Ground-state bootstrap of a double well coupled to a harmonic mode

On the whole of ℝ², with ħ = 1, H = ½(p_x² + p_y²) + V and
  V = 0.5(x² − 1)² − x + 2(y − x)².
Bound the ground energy E₀ on both sides.

Bounds, including derived ones, are rounded outwards (lower ones down, upper ones up). Widths, growth factors and percentages come from the printed numbers, and keep two significant digits.

Expanded, V = 0.5x⁴ + x² − 4xy + 2y² − x + 0.5. The partial derivatives of V are
  V_x = 2x³ + 2x − 4y − 1
  V_y = −4x + 4y
Stationarity, ⟨[H, O]⟩ = 0, gives
  O = xp_x: ⟨p_x²⟩ = 2⟨x⁴⟩ + 2⟨x²⟩ − 4⟨xy⟩ − ⟨x⟩
  O = yp_y: ⟨p_y²⟩ = −4⟨xy⟩ + 4⟨y²⟩
  O = p_x: 2⟨x³⟩ + 2⟨x⟩ − 4⟨y⟩ − 1 = 0
  O = p_y: −4⟨x⟩ + 4⟨y⟩ = 0
So E₀ = ⟨ε⟩, with ε = 1.5x⁴ + 2x² − 8xy + 4y² − 1.5x + 0.5.

Every state has ⟨O†O⟩ ≥ 0, and the ground state also has ⟨O†[H, O]⟩ ≥ 0, as O cannot lower its energy.

Give weight 1 to x and weight 2 to y and each momentum. Both conditions, for all O up to a total weight, and stationarity, for products of two such O, form a semidefinite program in the moments. Its least and greatest ⟨H⟩ bound E₀, and its duals are checked exactly. The width between the bounds is relative to the zero-point energy, E₀ − min V ≈ 2.37.

constraints | free moments | lower | upper | width | seconds
⟨V⟩ with position moments only | 8 | −1.1035 | none | — | 0.007
weight 2, without ⟨O†[H, O]⟩ ≥ 0 | 6 | 1.248 | none | — | 0.01
weight 2 (6 operators) | 7 | 1.248 | 2.09 | 0.36 | 0.02
weight 3 (10 operators) | 15 | 1.2617 | 1.320 | 0.025 | 0.03
weight 4 (20 operators) | 24 | 1.2651664 | 1.265217 | 2.1×10⁻⁵ | 0.1
weight 5 (30 operators) | 42 | 1.26517279 | 1.26517345 | 2.8×10⁻⁷ | 0.3

Trial states give E₀ ≤ 1.45 (Hartree product) and E₀ ≤ 1.26517296 (44 oscillator states a variable). The bootstrap's upper bound passes the first at weight 3.

With constraints left out at weight 4, each bound's distance from the opposite end of the best interval, [1.26517279, 1.26517296], grows by the factor in brackets:

restriction | lower | upper
momenta appear in no product | 1.2606 (×700) | 1.98 (×16000)
⟨O†[H, O]⟩ ≥ 0 only to weight 3, stationarity kept | 1.2622 (×450) | 1.291 (×580)
⟨O†O⟩ only to weight 3 | 1.26502 (×23) | 1.2687 (×80)
no O of weight 4 acts on x | 1.2619 (×500) | 1.290 (×560)
no O of weight 4 acts on y | 1.26491 (×40) | 1.2710 (×130)

The same constraints bound other means. The further columns are uncertified.

mean of | certified at weight 4 | a loose optimum at weight 2, without ⟨O†[H, O]⟩ ≥ 0 | Hartree product state
x | [0.92870, 0.92891] | 0.91 | 1.00
y | [0.92870, 0.92891] | 0.91 | 1.00
x² | [1.10574, 1.10590] | 1.07 | 1.17
y² | [1.21370, 1.21390] | 1.18 | 1.25
xy | [0.99174, 0.99192] | 0.96 | 1.00
x⁴ | [2.01724, 2.01766] | 1.94 | 2.06
p_x² | [1.35030, 1.35056] | 1.29 | 1.48

The covariance of x and y is in [0.12886, 0.12944], so they are correlated. A Gaussian with variances 0.17 and 0.25, centred at (1, 1), gives E₀ ≤ 1.459, above the best upper bound by 8.2% of the zero-point energy. The harmonic approximation min V + ½Σω, with min V ≈ −1.103 and ω ≈ 1.45, 3.52, gives 1.382, which is provably too high.